A one-particle bond with moving nuclei: masses 150, 30 and 1 and charges 2/3, 2/3 and −1

In the 3D continuum (ħ = 1), three particles with masses 150, 30 and 1 and charges 2/3, 2/3 and −1 have
H = p₁²/300 + p₂²/60 + p₃²/2 + 4/(9r₁₂) − 2/(3r₁₃) − 2/(3r₂₃).
E is the bottom of the spectrum at zero total momentum.

Final and intermediate bounds are rounded outwards (lower ones down, upper ones up) unless uncertified, with their coefficients and those of P rounded in the safe direction. Gaps come from the printed bounds.

1. Trial states. Any state's mean energy bounds E from above. With R = r₁₂, take ψ² = Rⁿ exp(−r₁₃ − r₂₃ − (b − 1)R). Integrating out particle 3 leaves R the weight (3 + 3R + R²)Rⁿ⁺²e^(−bR), and a factor 1/r₁₃ replaces the bracket by 3 + 3R. Below, the integrals are in units of n!/bⁿ⁺¹. By parts, ψ = e^(−F) has ⟨pᵢ²⟩ = ⟨∇ᵢ²F⟩/2. With ⟨1/r₂₃⟩ = ⟨1/r₁₃⟩, that gives ⟨p₃²⟩ = ⟨1/r₁₃⟩ and ⟨p₁²⟩ = ⟨p₂²⟩ = ⟨2/r₁₃ + 2(b − 1)/R − n/R²⟩/4. The kinetic energy is T = 0.51⟨1/r₁₃⟩ + (2(b − 1)⟨1/R⟩ − n⟨1/R²⟩)/200, and the net attraction is V = (4/3)⟨1/r₁₃⟩ − (4/9)⟨1/R⟩. The best dilation gives −V²/(4T). A scan up to n = 24 suggests the last of these:
n = 0, b = 1.44: the norm is 6/1.44² + 18/1.44³ + 24/1.44⁴ ≈ 14.503315, and ⟨1/r₁₃⟩ ≈ (6/1.44² + 18/1.44³)/14.503315 ≈ 0.615148 and ⟨1/R⟩ ≈ (3/1.44 + 6/1.44² + 6/1.44³)/14.503315 ≈ 0.481700.
So T ≤ 0.31585, V ≥ 0.60610 and E ≤ −0.60610²/(4·0.31585) ≤ −0.2907.
n = 3, b = 3: the norm is 60/3² + 360/3³ + 840/3⁴ ≈ 30.37037037, and ⟨1/r₁₃⟩ ≈ (60/3² + 360/3³)/30.37037037 ≈ 0.658536585, ⟨1/R⟩ ≈ (12/3 + 60/3² + 120/3³)/30.37037037 ≈ 0.497560976 and ⟨1/R²⟩ ≈ (3 + 12/3 + 20/3²)/30.37037037 ≈ 0.303658537.
So T ≤ 0.34125, V ≥ 0.65691 and E ≤ −0.65691²/(4·0.34125) ≤ −0.3161.
n = 9, b = 5.8: the norm is 330/5.8² + 3960/5.8³ + 17160/5.8⁴ ≈ 45.26949, and ⟨1/r₁₃⟩ ≈ (330/5.8² + 3960/5.8³)/45.26949 ≈ 0.665035, ⟨1/R⟩ ≈ (30/5.8 + 330/5.8² + 1320/5.8³)/45.26949 ≈ 0.480401 and ⟨1/R²⟩ ≈ (3 + 30/5.8 + 110/5.8²)/45.26949 ≈ 0.252760.
So T ≤ 0.35086, V ≥ 0.67320 and E ≤ −0.67320²/(4·0.35086) ≤ −0.3229.

2. Fixed nuclei, from below. Dropping p₁² and p₂² can only lower E (Brattsev and Epstein). With r₁ and r₂ for r₁₃ and r₂₃, in units of length 3/2, and since 2/3 > 0.666, E is at least 4/9 times the least value of ε + 0.666/R, where ε is the lowest level of h = −∇²/2 − 1/r₁ − 1/r₂ with centres R apart. Put ξ = (r₁ + r₂)/R, η = (r₂ − r₁)/R, x = η² and ψ = (ξ + c)^σ·e^(−pξ)P(x), with σ = 2R/(2p) − 1. Then hψ/ψ + 2p²/R² = (GP/P − f)/(2r₁r₂), where y = 1/(ξ + c),
f = σ[2pc + σ + 1 − 2(p(c² − 1) + cσ)y + (σ − 1)(c² − 1)y²] and GP = (1 − x)(p²P − 2P′ − 4xP″) + 4xP′.
By Barta's inequality, P > 0 and GP ≥ P·max f prove that h is at least −2p²/R². P comes from the power series, and a polynomial is nonnegative on [0, 1] if its coefficients' running sums are.
R = 1.1, p = 0.928: σ = 2.2/1.856 − 1 ≈ 0.18534, and c = 0.92 gives f ≤ 0.5362 − 0.0103y + 0.0232y² ≤ 0.5372 for 0 < y ≤ 1/1.92. P = 1 + 0.16x has GP − 0.5372P = 0.003984 + 0.15065344x − 0.13778944x² ≥ 0. So R²ε ≥ −1.722368.
R = 1.7, p = 1.31: σ = 3.4/2.62 − 1 ≈ 0.29771, and c = 0.9 gives f ≤ 1.089 − 0.011y + 0.040y² ≤ 1.095 for 0 < y ≤ 1/1.9. P = 1 + 0.3105x + 0.0283x² has GP − 1.095P = 0.0001 + 0.00015155x + 0.05072808x² − 0.04856563x³ ≥ 0. So R²ε ≥ −3.4322.
R = 4, p = 2.53: σ = 8/5.06 − 1 ≈ 0.58103, and c = 0.896 gives f ≤ 3.553 − 0.025y + 0.049y² ≤ 3.554 for 0 < y ≤ 1/1.896. P = 1 + 1.42x + 0.51x² + 0.08x³ has GP − 3.554P = 0.0069 + 0.041698x + 0.162641x² + 0.323293x³ − 0.512072x⁴ ≥ 0. So R²ε ≥ −12.8018.

3. Between those distances. R²ε is concave, since in units of R the operator R²h is linear in R. So it lies above its chords, and for U = ε + 0.666/R:
R ≤ 0.58: the united atom gives R²ε ≥ −2R², and U ≥ −0.852.
0.58 to 1.1: R²ε ≥ 0.498 − 2.019R, so U ≥ 0.498/R² − 1.353/R ≥ −0.919, with the minimum at R ≈ 0.736.
1.1 to 1.7: R²ε ≥ 1.412 − 2.850R, so U ≥ 1.412/R² − 2.184/R ≥ −0.845, with the minimum at R ≈ 1.29.
1.7 to 4: R²ε ≥ 3.493 − 4.074R, so U ≥ 3.493/R² − 3.408/R ≥ −0.832, with the minimum at R ≈ 2.05.
R ≥ 4: ε rises with R (Lieb and Simon), so U ≥ −12.8018/4² ≥ −0.801.
So E ≥ −(4/9)·0.919 = −919/2250 ≥ −0.4085.

Result: −0.4085 ≤ E ≤ −0.3229. The gap is 26.5% of the trial state's total binding, 0.3229. The continuum starts with the atom of particles 1 and 3, at −(150/151)·(2/3)²/2 = −100/453. So the system is bound by at least 0.1021, against 0.0699 from n = 0. The exact fixed-nucleus curve, which guided each R and p, would give −0.360 as the lower bound (uncertified).

Second case. Three particles with masses 150, 30 and 1 and charges 0.8, 0.8 and −1 have
H = p₁²/300 + p₂²/60 + p₃²/2 + 0.64/r₁₂ − 0.8/r₁₃ − 0.8/r₂₃.

1. Trial states. The kinetic energy is T = 0.51⟨1/r₁₃⟩ + (2(b − 1)⟨1/R⟩ − n⟨1/R²⟩)/200, and the net attraction is V = 1.6⟨1/r₁₃⟩ − 0.64⟨1/R⟩. The best dilation gives −V²/(4T). A scan up to n = 24 suggests the last of these:
n = 0, b = 1.3: the norm is 6/1.3² + 18/1.3³ + 24/1.3⁴ ≈ 20.1464, and ⟨1/r₁₃⟩ ≈ (6/1.3² + 18/1.3³)/20.1464 ≈ 0.58290 and ⟨1/R⟩ ≈ (3/1.3 + 6/1.3² + 6/1.3³)/20.1464 ≈ 0.42633.
So T ≤ 0.29856, V ≥ 0.65978 and E ≤ −0.65978²/(4·0.29856) ≤ −0.3645.
n = 3, b = 2.7: the norm is 60/2.7² + 360/2.7³ + 840/2.7⁴ ≈ 42.3264, and ⟨1/r₁₃⟩ ≈ (60/2.7² + 360/2.7³)/42.3264 ≈ 0.62657, ⟨1/R⟩ ≈ (12/2.7 + 60/2.7² + 120/2.7³)/42.3264 ≈ 0.44349 and ⟨1/R²⟩ ≈ (3 + 12/2.7 + 20/2.7²)/42.3264 ≈ 0.24070.
So T ≤ 0.32348, V ≥ 0.71867 and E ≤ −0.71867²/(4·0.32348) ≤ −0.3991.
n = 11, b = 6: the norm is 468/6² + 6552/6³ + 32760/6⁴ ≈ 68.611111, and ⟨1/r₁₃⟩ ≈ (468/6² + 6552/6³)/68.611111 ≈ 0.6315789, ⟨1/R⟩ ≈ (36/6 + 468/6² + 2184/6³)/68.611111 ≈ 0.4242915 and ⟨1/R²⟩ ≈ (3 + 36/6 + 156/6²)/68.611111 ≈ 0.1943320.
So T ≤ 0.33264, V ≥ 0.73897 and E ≤ −0.73897²/(4·0.33264) ≤ −0.4104.

2. Fixed nuclei, from below. With r₁ and r₂ for r₁₃ and r₂₃, in units of length 5/4, E is at least 0.64 times the least value of ε + 0.8/R, where ε is the lowest level of h = −∇²/2 − 1/r₁ − 1/r₂ with centres R apart.
R = 1.1, p = 0.928: σ = 2.2/1.856 − 1 ≈ 0.18534, and c = 0.92 gives f ≤ 0.5362 − 0.0103y + 0.0232y² ≤ 0.5372 for 0 < y ≤ 1/1.92. P = 1 + 0.16x has GP − 0.5372P = 0.003984 + 0.15065344x − 0.13778944x² ≥ 0. So R²ε ≥ −1.722368.
R = 2.1, p = 1.55: σ = 4.2/3.1 − 1 ≈ 0.35484, and c = 0.9 gives f ≤ 1.471 − 0.017y + 0.044y² ≤ 1.475 for 0 < y ≤ 1/1.9. P = 1 + 0.46x + 0.06x² has GP − 1.475P = 0.0075 + 0.06415x + 0.1505x² − 0.14415x³ ≥ 0. So R²ε ≥ −4.805.
R = 5.3, p = 3.18: σ = 10.6/6.36 − 1 ≈ 0.66667, and c = 0.9 gives f ≤ 4.928 + 0.006y + 0.043y² ≤ 4.944 for 0 < y ≤ 1/1.9. P = 1 + 2.58x + 1.55x² + 0.43x³ has GP − 4.944P = 0.0084 + 0.102072x + 0.021028x² + 4.608192x³ − 4.348332x⁴ ≥ 0. So R²ε ≥ −20.2248.

3. Between those distances. R²ε is concave, since in units of R the operator R²h is linear in R. So it lies above its chords, and for U = ε + 0.8/R:
R ≤ 0.64: the united atom gives R²ε ≥ −2R², and U ≥ −0.75.
0.64 to 1.1: R²ε ≥ 0.437 − 1.964R, so U ≥ 0.437/R² − 1.164/R ≥ −0.776, with the minimum at R ≈ 0.751.
1.1 to 2.1: R²ε ≥ 1.668 − 3.083R, so U ≥ 1.668/R² − 2.283/R ≥ −0.782, with the minimum at R ≈ 1.46.
2.1 to 5.3: R²ε ≥ 5.314 − 4.819R, so U ≥ 5.314/R² − 4.019/R ≥ −0.760, with the minimum at R ≈ 2.64.
R ≥ 5.3: ε rises with R (Lieb and Simon), so U ≥ −20.2248/5.3² = −0.72.
So E ≥ −0.64·0.782 ≥ −0.5005.

Result: −0.5005 ≤ E ≤ −0.4104. The gap is 22.0% of the trial state's total binding, 0.4104. The continuum starts with the atom of particles 1 and 3, at −(150/151)·0.8²/2 = −48/151. So the system is bound by at least 0.0925, against 0.0466 from n = 0. The exact fixed-nucleus curve would give −0.458 as the lower bound (uncertified).